Inner projections for two charged anyons with statistics parameter 1/4 in a trap

Two anyons in a plane gain the phase exp(iπα), α = 1/4, on exchange, and their wavefunction vanishes at contact. They have H = ½(p₁² + p₂² + r₁² + r₂²) + V in oscillator units, with V = 0.8/r at distance r. E is the lowest level with relative angular momentum α and an unexcited centre of mass.

Bounds are rounded outwards (lower ones down, upper ones up). Gaps come from the printed numbers.

Write the state as f(r) times the free r^(1/4) exp(−r²/4). On f, H = 9/4 + K + V, and means ⟨…⟩ have the weight r^(3/2) exp(−r²/2). Here Krᵏ = k rᵏ − k(k + 1/2) rᵏ⁻², so Kr = −(3/2)/r + r and Kr² = −5 + 2r². Its levels are 0, 2, 4, … ⟨Krᵏ⟩ = 0 and ⟨r⟩ = μ = √2 Γ(7/4)/Γ(5/4) ≈ 1.433966 give ⟨r⁻¹⟩ = (2/3)μ, ⟨r²⟩ = 5/2, ⟨r³⟩ = (7/2)μ, ⟨r⁴⟩ = 45/4 and ⟨r⁵⟩ = (77/4)μ.

Schwarz's inequality gives V ≥ |g⟩⟨g|/⟨g²/V⟩ for any g. Choosing g = (K − ε)f makes this weaker repulsion solvable: it lifts as many of K's levels above ε as the quadratic form G = ⟨fg⟩ + ⟨g²/V⟩ has negative directions. Try f = 1 + (8/15)r, with Kf = −(4/5)/r + (8/15)r and 1/V = r/0.8:
⟨f²⟩ = ⟨1 + (16/15)r + (64/225)r²⟩ = 1 + (16/15)μ + 32/45 = 77/45 + (16/15)μ
⟨f Kf⟩ = ⟨−(4/5)/r − 32/75 + (8/15)r + (64/225)r²⟩ = −(8/15)μ − 32/75 + (8/15)μ + 32/45 = 64/225
⟨rf²⟩ = ⟨r + (16/15)r² + (64/225)r³⟩ = μ + 8/3 + (224/225)μ = 8/3 + (449/225)μ
⟨rf Kf⟩ = ⟨−4/5 − (32/75)r + (8/15)r² + (64/225)r³⟩ = −4/5 − (32/75)μ + 4/3 + (224/225)μ = 8/15 + (128/225)μ
⟨r(Kf)²⟩ = ⟨(16/25)/r − (64/75)r + (64/225)r³⟩ = (32/75)μ − (64/75)μ + (224/225)μ = (128/225)μ.
So G ≈ 1.3042 − 6.6134ε + 6.9103ε², negative from 0.278 to 0.679. Hence E − 9/4 ≥ 0.679. This f has the exact cusp, so (K + V)f = 32/75 + (8/15)r, with mean 0.68778 and variance 0.00395. Temple's bound with the free level 2 is 0.684.

At ε = 0.685, one level must be lifted:
f = 1 + 0.5r − 0.022r²
g = −0.75/r − 0.575 + 0.1575r − 0.02893r²
⟨fg⟩ ≈ ⟨−0.75/r − 0.95 − 0.1135r + 0.06247r² − 0.01793r³ + 0.00063646r⁴⟩ ≈ −1.7564
⟨g²/V⟩ ≈ ⟨0.70313/r + 1.0781 + 0.11797r − 0.17216r² + 0.072595r³ − 0.011391r⁴ + 0.0010462r⁵⟩ ≈ 1.7541.
G ≈ −0.0023 < 0, so E − 9/4 ≥ 0.685. Bazley's projection on 1, 2, 4, 8 and 16 of K's eigenfunctions gives 0.557, 0.619, 0.650, 0.666 and 0.674.

Building f from the first n of 1, r, r², …, with Rayleigh–Ritz in the same, encloses E − 9/4. Gaps are relative to V's shift of this level, about 0.686.
n | lower | upper | gap | time
2 | 0.6838 | 0.6863 | 0.36% | 8 ms
3 | 0.68580 | 0.68593 | 0.019% | 10 ms
4 | 0.6859103 | 0.6859194 | 0.0013% | 10 ms
6 | 0.685918711 | 0.685918779 | 9.9×10⁻⁶% | 20 ms
So 2.935918711 ≤ E ≤ 2.935918779.